Flux 0 or π in the spinless t–V model on a chain with four-rings and four sites per cell

Spinless fermions move on an infinite one-dimensional lattice with sites A, B, C and D in each cell. Each cell's bonds, with the far end's cell offset in brackets, are of three types:
  α: A–B, A–B(1)
  β: A–C, A–C(1)
  γ: B–D
Coordination numbers are 4 for A, 3 for B, 2 for C, and 1 for D.

  H = Σ_bonds [−t T_ij + V n_i n_j],

with T_ij = c†_i c_j + h.c. and n_i = c†_i c_i. Here t = 1 and V = 4. In a second model t has the opposite sign on A–B(1), in every cell. Which has the lower ground-state energy per site e, at n = 1/8, 1/4, 1/2, 5/8 and 3/4 fermions per site?

Bounds are rounded outwards (lower ones down, upper ones up). Gaps come from the printed numbers.

Only the product of signs around a ring matters. The mean diagonal element of the k-th power of the matrix −t_ij sums closed walks of k steps. For k = 2 to 6 it is 2.5, 0, 14.5, 0 and 101.5 in the first model, and 2.5, 0, 10.5, 0 and 47.5 in the second, so rings of four sites tell them apart.

Lower bounds come from Anderson's argument. In a symmetry-averaged state equivalent terms have equal means, so one cell of H − μ Σ n_i has the same mean as any cluster operator h with the same total coefficient for each type of term. That mean is at least the lowest level of h over all particle numbers. In the second model the symmetries may change signs of c, so within a type a hopping on a reversed bond counts with a minus sign. The coefficients are optimized on the sites A0 C0 A1 B1 C1 D1, and then on A0 A1 B1 C1 D1 A2 B2 C2 D2 A3 B3 C3 D3, in 2 s a point. Sites are named by position, so B1 is site B of cell 1. Upper bounds are from matrix-product states of bond dimension up to 56. The gap between the two is given relative to the energy that the upper bound gains over uncorrelated sites, filled at random.

For the first model at n = 1/2, with sites numbered from 1 as listed, the coefficients on six sites, at μ = 4.35, round to
  h = −1.1 T_14 − 0.9 T_34 − 0.59 T_12 − 0.9 T_15 − 0.51 T_35 − T_46 + 5.36 n_1 n_4 + 2.64 n_3 n_4 + 1.24 n_1 n_2 + 4.77 n_1 n_5 + 1.99 n_3 n_5 + 4 n_4 n_6 − 2.6 n_1 − 1.75 n_3 − 4.35 n_4 − 0.13 n_2 − 4.22 n_5 − 4.35 n_6.
With 0, 1, 2, … fermions the lowest levels are about 0.00, −5.78, −10.03, −10.205, −10.204, −7.03, 2.60. The proved minimum gives e ≥ [−10.2048 + 4.35 × 2]/4 = −0.3762.

For the second, the coefficients on six sites, at μ = 2.96, round to
  h = 1.33 T_14 − 0.67 T_34 − 0.97 T_12 − 1.03 T_15 − T_46 + 6.5 n_1 n_4 + 1.5 n_3 n_4 + 3.68 n_1 n_2 + 3.74 n_1 n_5 + 0.58 n_3 n_5 + 4 n_4 n_6 − 2.11 n_1 − 0.85 n_3 − 2.96 n_4 − 1.49 n_2 − 1.47 n_5 − 2.96 n_6.
The levels are about 0.00, −4.62, −6.84, −7.457, −7.447, −4.38, 8.16. The proved minimum gives e ≥ [−7.4574 + 2.96 × 2]/4 ≥ −0.3844. A separate certificate, not shown, has less rounded coefficients, and its own minimum over all particle numbers gives −0.3831.

The table's other lower bounds, including all those on 13 sites, come from separate certificates that are not shown. Unless stated otherwise, what follows uses the better lower bound in each row.
n | model | lower bound, 6 sites | lower bound, 13 sites | upper bound | uncorrelated sites | gap
1/8 | first | −0.3652 | −0.3304 | −0.3197 | 0.0781 | 2.7%
1/8 | second | −0.2796 | −0.2716 | −0.2688 | 0.0781 | 0.81%
1/4 | first | −0.4825 | −0.4249 | −0.4139 | 0.3125 | 1.5%
1/4 | second | −0.4553 | −0.4052 | −0.3981 | 0.3125 | 1.0%
1/2 | first | −0.3762 | −0.3444 | −0.3432 | 1.2500 | 0.075%
1/2 | second | −0.3831 | −0.3443 | −0.3425 | 1.2500 | 0.11%
5/8 | first | 0.1979 | 0.2535 | 0.2584 | 1.9531 | 0.29%
5/8 | second | 0.1731 | 0.2420 | 0.2480 | 1.9531 | 0.35%
3/4 | first | 0.8966 | 0.9003 | 0.9005 | 2.8125 | 0.010%
3/4 | second | 0.8958 | 0.8974 | 0.8975 | 2.8125 | 0.0052%

The second energy minus the first lies, at
  n = 1/8: between −0.2716 + 0.3197 = 0.0481 and −0.2688 + 0.3304 = 0.0616, so the first model is lower.
  n = 1/4: between −0.4052 + 0.4139 = 0.0087 and −0.3981 + 0.4249 = 0.0268, so the first model is lower.
  n = 1/2: between −0.3443 + 0.3432 = −0.0011 and −0.3425 + 0.3444 = 0.0019, so these bounds do not decide. The trial energies differ by 0.0007.
  n = 5/8: between 0.2420 − 0.2584 = −0.0164 and 0.2480 − 0.2535 = −0.0055, so the second model is lower.
  n = 3/4: between 0.8974 − 0.9005 = −0.0031 and 0.8975 − 0.9003 = −0.0028, so the second model is lower.
The 6-site bounds already decide n = 1/8. By continuity the two energies cross between n = 1/4 and 5/8.